Testing the largest local energy for a sech-type well in four-dimensional hyperbolic space

(a) A particle in four-dimensional hyperbolic space of curvature −1 has H = −∇² + V with V = −sech²r − 20 sech⁴r (ħ²/2m = 1), where r is the distance from a fixed point. E₀ is its lowest energy. The ground state has no node, so work among radial states. Here ∇²ψ = ψ″ + 3ψ′ coth r, with weight sinh³r. Put y = sech²r ∈ (0, 1], so that y′ = −2y tanh r, tanh²r = 1 − y and V = −y − 20y². Let φ > 0 have −φ′/φ = W, where W = (3 − 3y/2) tanh r. Prove or refute the claim E₀ ≤ sup Hφ/φ.
(b) As in (a), with V = −sech²r − 36 sech⁴r (which becomes −y − 36y²) and W = (3 − 4y) tanh r.
(c) As in (a), with V = −sech²r − 60 sech⁴r (which becomes −y − 60y²) and W = (3 − 4y) tanh r.

Bounds are rounded outwards (lower ones down, upper ones up). Gaps and percentages come from the rounded numbers as printed.

(a) The local energy is U = Hφ/φ = V + div W − W², where div W = W′ + 3W coth r. Here
  div W = 9 + 3y/2 − 9y²/2 and W² = 9 − 18y + 45y²/4 − 9y³/4
  U = 37y/2 − 143y²/4 + 9y³/4
  39/16 − U = 39/16 − 37y/2 + 143y²/4 − 9y³/4 = (y − 1/4)²(2159/192 − 9y/4) + (4489/192)(y − 73/268)² ≥ 0
so sup U ≤ 39/16 < 2.438. As W → 3 as r → ∞, φ is normalizable and its energy is an average of U, and the claim is true.

The other half of Barta's inequality, E₀ ≥ inf U, holds for any other W too, and needs no decay. With W = (a + by) tanh r, U = 3a − a² + (a² − 2ab + a + b − 1)y + (2ab − b² + 3b − 20)y² + b²y³, and inf U is largest near a = 3.21 and b = 1.98. For W = (16/5 + 2y) tanh r,
  div W = 48/5 + 26y/5 + 6y² and W² = 256/25 + 64y/25 − 44y²/5 − 4y³
  U = −16/25 + 41y/25 − 26y²/5 + 4y³
  U + 463/675 = 31/675 + 41y/25 − 26y²/5 + 4y³ = (y − 2/3)²(31/300 + 4y) + 3y²/100 ≥ 0
so E₀ ≥ −463/675 > −0.686.

Upper bound. The state ψ = (sech r)^a has ⟨yⁿ⁺¹⟩/⟨yⁿ⟩ = (2a + 2n − 3)/(2a + 2n + 1), and kinetic energy 4a²/(2a + 1). So ⟨H⟩ = 4a²/(2a + 1) − (2a − 3)/(2a + 1) − 20(2a − 1)(2a − 3)/((2a + 1)(2a + 3)), which has a minimum near a = 4.19, and a = 4 gives E₀ ≤ 64/9 − 5/9 − 700/99 = −17/33 < −0.515.

So −0.686 ≤ E₀ ≤ −0.515, a gap of 6.0% of the binding energy (2.84 below the continuum at 9/4). Numerically (uncertified) E₀ ≈ −0.5850. On the same scale the lower bound misses it by 3.6%, and the upper bounds 2.438 and −0.515 by 106% and 2.5%.

(b) Here
  div W = 9 − y − 12y² and W² = 9 − 33y + 40y² − 16y³
  U = 31y − 88y² + 16y³
  17/6 − U = 17/6 − 31y + 88y² − 16y³ = (y − 1/5)²(303/10 − 16y) + (513/10)(y − 8/45)² ≥ 0
so sup U ≤ 17/6 < 2.84. As W → 3 as r → ∞, φ is normalizable and its energy is an average of U, and the claim is true.

With W = ay tanh r, U = (a − 1)y + (−a² + 3a − 36)y² + a²y³, and inf U is largest near a = 8.17. For W = 8y tanh r,
  div W = 8y + 24y² and W² = 64y² − 64y³
  U = 7y − 76y² + 64y³
  U + 85/8 = 85/8 + 7y − 76y² + 64y³ = (y − 3/4)²(18 + 64y) + 2(y − 1/2)² ≥ 0
so E₀ ≥ −85/8 > −10.63.

Upper bound. The state ψ = (sech r)^a has ⟨yⁿ⁺¹⟩/⟨yⁿ⟩ = (2a + 2n − 3)/(2a + 2n + 1), and kinetic energy 4a²/(2a + 1). So ⟨H⟩ = 4a²/(2a + 1) − (2a − 3)/(2a + 1) − 36(2a − 1)(2a − 3)/((2a + 1)(2a + 3)), which has a minimum near a = 6.40, and a = 6 gives E₀ ≤ 144/13 − 9/13 − 1188/65 = −513/65 < −7.89.

So −10.63 ≤ E₀ ≤ −7.89, a gap of 27% of the binding energy (10.2 below the continuum at 9/4). Numerically (uncertified) E₀ ≈ −7.977. On the same scale the lower bound misses it by 26%, and the upper bounds 2.84 and −7.89 by 106% and 0.85%.

(c) Here
  div W = 9 − y − 12y² and W² = 9 − 33y + 40y² − 16y³
  U = 31y − 112y² + 16y³
  9/4 − U = 9/4 − 31y + 112y² − 16y³ = (y − 1/8)²(141/2 − 16y) + (75/2)(y − 7/40)² ≥ 0
so sup U ≤ 9/4 = 2.25. As W → 3 as r → ∞, φ is normalizable and its energy is an average of U, and the claim is true.

With W = (a + by) tanh r, U = 3a − a² + (a² − 2ab + a + b − 1)y + (2ab − b² + 3b − 60)y² + b²y³, and inf U is largest near a = 6.45 and b = 3.34. For W = (77/12 + 10y/3) tanh r,
  div W = 77/4 + 39y/4 + 10y² and W² = 5929/144 + 77y/48 − 95y²/3 − 100y³/9
  U = −3157/144 + 343y/48 − 55y²/3 + 100y³/9
  U + 891/40 = 253/720 + 343y/48 − 55y²/3 + 100y³/9 = (y − 17/20)²(35/144 + 100y/9) + (5/16)(y − 3/4)² ≥ 0
so E₀ ≥ −891/40 = −22.275.

Upper bound. The state ψ = (sech r)^a has ⟨yⁿ⁺¹⟩/⟨yⁿ⟩ = (2a + 2n − 3)/(2a + 2n + 1), and kinetic energy 4a²/(2a + 1). So ⟨H⟩ = 4a²/(2a + 1) − (2a − 3)/(2a + 1) − 60(2a − 1)(2a − 3)/((2a + 1)(2a + 3)), which has a minimum near a = 8.90, and a = 9 gives E₀ ≤ 324/19 − 15/19 − 5100/133 = −2937/133 < −22.082.

So −22.275 ≤ E₀ ≤ −22.082, a gap of 0.79% of the binding energy (24.4 below the continuum at 9/4). Numerically (uncertified) E₀ ≈ −22.1209. On the same scale the lower bound misses it by 0.63%, and the upper bounds 2.250 and −22.082 by 100% and 0.16%.